Relaxation rate of a birth–death process with cooperatively repressed production

A count n = 0, 1, 2, … rises by one at rate b(n) = 20/(n² + 25) (cooperatively repressed production) and falls by one at rate d(n) = 0.25n + 6n/(n² + 1) (decay + substrate-inhibited removal). Bound the generator's gap Δ, with no cut-off on n.

Bounds are rounded outwards (lower ones down, upper ones up), and the constant B in Hardy's inequality is rounded up. Percentages come from the printed bounds.

For any observable f, the differences f(n+1) − f(n) decay under a tridiagonal matrix whose row n is −d(n), a(n) = b(n) + d(n+1), −b(n+1). Constants drop out, so its lowest level is Δ. A positive trial vector with successive ratios v(n) gives Chen's Barta-type bound Δ ≥ inf κ(n), κ = a(n) − d(n)/v(n−1) − b(n+1)v(n).
With v = 1, κ = (n⁸ + 4n⁷ + 34n⁶ + 248n⁵ + 61n⁴ − 180n³ − 12864n² − 12520n + 17060)/[4(n² + 2n + 2)(n² + 25)(n² + 2n + 26)(n² + 1)], and runs 3.28, −0.270, −0.249, −31/820, 0.0799, 0.141, …. Its least value is at n = 1, and gives no bound.
With v = 9/4, κ runs 2.32, 0.673, 0.627, 0.769, 0.920, 1.07, …. Its least value is at n = 2, so Δ ≥ 0.627.

From π(n+1)/π(n) = b(n)/d(n+1), the equilibrium π runs 0.7494, 0.1845, 0.0489, 0.0132, 0.0032, …, with median 0. Hardy's inequality gives Δ ≥ 1/(4B), where B is the largest product of a tail's probability and the resistance Σ1/(πb) between it and the median. From the unrounded π, the largest is 0.00400 × 167 for n ≥ 4. So Δ ≥ 1/(4 × 0.668) ≥ 0.374.

To force κ ≥ x, take p(n) = b(n+1)v(n) from the pivots p(n) = a(n) − x − b(n)d(n)/p(n−1). Long values of b, d and a are shown to five digits, but used unrounded:
n | b | d | a | p at x = 0.92, rounded down | at 0.93, up
0 | 0.8 | 0 | 4.05 | 3.13 | 3.12
1 | 10/13 | 3.25 | 477/130 | 1.95 | 1.94
2 | 20/29 | 2.9 | 1879/580 | 1.29 | 1.28
3 | 10/17 | 2.55 | 3 | 0.917 | 0.899
4 | 20/41 | 41/17 | 2.8917 | 0.688 | 0.654
5 | 0.4 | 125/52 | 1063/370 | 0.555 | 0.473
6 | 20/61 | 183/74 | 2.9179 | – | 0.274
7 | 10/37 | 2.59 | 3.0087 | – | −0.476
As p(5) ≥ (5/3)b(6), continue with v = 5/3. Then κ(6 + j) − 0.92 is at least a ratio of polynomials with no negative coefficient, so Δ ≥ 0.92. The pivot −0.476 shows that a finite block has a level at or below 0.93, so Δ ≤ 0.93.

The same two tests, with x optimized:
pivots kept | tail v | Δ ≥ | Δ ≤ | width over the best upper bound | seconds
2 | 20/9 | 0.627 | 2.27 | 177% | 0.4
3 | 16/7 | 0.769 | 1.52 | 81% | 0.5
5 | 7/4 | 0.9187 | 1.025 | 11% | 0.6
6 | 8/5 | 0.9242 | 0.959 | 3.8% | 0.6
8 | 10/7 | 0.925762 | 0.9275 | 0.19% | 0.5
9 | 11/8 | 0.925794 | 0.92603 | 0.025% | 0.6
11 | 13/10 | 0.925798 | 0.925801 | <0.001% | 0.5

So 0.925798 ≤ Δ ≤ 0.925801, a width of under 0.001% of the upper bound. Hardy reaches 40% of that bound, and v = 9/4 reaches 68%. The test function n has ⟨b⟩/Var n ≈ 0.785/0.457, about 1.86 times that bound (uncertified).